¹²C in the p3/2–p1/2 shell model with a surface delta force

¹²C is modelled as four protons and four neutrons outside an inert ⁴He core, in the finite basis of the orbits 0p3/2 and 0p1/2 at ε = 0 and 3 MeV. They interact only through the surface delta force −4πA δ(Ω₁₂), with all radial integrals set to 1 and A = 2.5 MeV for pairs of isospin 0 and 2 MeV for isospin 1. Bound the ground-state energy E, the lowest of 51 levels.

After allowing for any numerical error, bounds are rounded outwards (lower ones down, upper ones up). Gaps come from the printed numbers.

Diagonal elements of the interaction V, in MeV:
p3/2–p3/2, J = 0…3: −4.00, −3.00, −0.80, −3.00
p3/2–p1/2, J = 1, 2: −5.00, −3.00 (T = 0) and 0, −1.60 (T = 1)
p1/2–p1/2, J = 0, 1: −2.00, −2.50
Between J = 0 pairs in p3/2, p1/2, V ≈ [−4.00, −2.83; −2.83, −2.00].

Average over all determinants of protons (p3/2)⁴, neutrons (p3/2)⁴. Pair counts times means of the unrounded V, isospin 0 then 1, are 10·(−3.000) + 18·(−1.333) for p3/2–p3/2. With Σε = 0, this centroid gives E ≤ −53.99.

H is the sum over 28 pairs of V + (ε₁ + ε₂)/7, whose lowest eigenvalues, with their (J, T), are at least −7.222 (1, 0), −5.741 (0, 1), −3.001 (3, 0) and −2.572 (2, 0). So E ≥ 28·(−7.222) ≥ −202.22. By Yang's bound one pair state holds at most 8·6/(2·12) = 2 pairs, so filling the multiplets gives E ≥ 6·(−7.222) + 6·(−5.741) + 14·(−3.001) + 2·(−2.572) ≥ −124.94.

Minimizing ⟨H⟩ over two-body density matrices that obey necessary conditions gives a lower bound. Coupled to good angular momentum, the matrix has 15 entries. D, Q and G require ⟨O†O⟩ ≥ 0 for O = aa, a†a† and a†a, and T1 and T2 require ⟨O†O + OO†⟩ ≥ 0 for a†a†a† and a†a†a, in blocks labelled by the rank and isospin of O. Where a row's optimum clearly violates a block not yet imposed, one is named.
conditions | blocks, largest size | E ≥ | gap | violated eigenvalue | time
D | 6, 3 | −202.204 | 1515% | G(0, 1): −4.0 | 10 ms
DQ | 12, 3 | −77.740 | 159% | G(0, 1): −0.67 | 10 ms
DG | 14, 4 | −63.547 | 4.1% | Q(0, 1): −0.068 | 20 ms
DQG | 20, 4 | −63.456 | 3.1% | T2(3/2, 1/2): −0.040 | 20 ms
+T1 | 27, 5 | −63.432 | 2.9% | T2(3/2, 1/2): −0.040 | 30 ms
+T2 | 36, 17 | −63.241 | 0.81% | – | 60 ms
From above, Hartree–Fock (40 ms) gives −57.919 and diagonalization (51 states, 10 ms) gives −63.167. So −63.241 ≤ E ≤ −63.167 MeV, with the lower bound from the +T2 row, whose own certificate isn't printed. Gaps to that upper bound are shares of 9.177 MeV, the trial state's gain below the centroid.

In the trial state, the DQG certificate's squares make up its gap of 0.289 MeV (G 81%, Q 19%). Of its 8 G blocks, these matter most. Listed, from unrounded values, are the lowest eigenvalue at the DQ optimum, the MeV lost if the block is dropped, its squares' value in the trial state, and the main transitions in its leading square.
block | eigenvalue | loss | value | transitions
(1, 0) | −0.67 | 9.5 | 0.02 | 70% p3/2→p3/2, 17% p1/2→p1/2, 10% p1/2→p3/2
(0, 1) | −0.67 | 1.2 | <0.001 | 68% p3/2→p3/2, 32% p1/2→p1/2
(2, 1) | −0.66 | 0.086 | 0.20 | 68% p1/2→p3/2, 27% p3/2→p3/2, 5% p3/2→p1/2

The orbits' occupations (uncertified), and the number of pairs in the fullest J = 0 isotriplet, with I the total spin:
optimum | p3/2 | p1/2 | pairs | ⟨I²⟩
DQ | 5.49 | 2.51 | 1.12 | −9.0
DQG | 5.83 | 2.17 | 2.15 | 0.0
+T1 | 5.81 | 2.19 | 2.14 | 0.0
+T2 | 6.00 | 2.00 | 2.54 | 0.0
Hartree–Fock | 6.13 | 1.87 | 2.12 | 7.3
diagonalization | 6.00 | 2.00 | 2.66 | 0

With ⟨H⟩ ≤ −63.16 added, the last rung proves that the lowest state has, on average, 5.80 to 6.19 nucleons in p3/2 and 1.81 to 2.20 in p1/2. So p3/2 holds at least 1.81 fewer than the 8 of simple filling.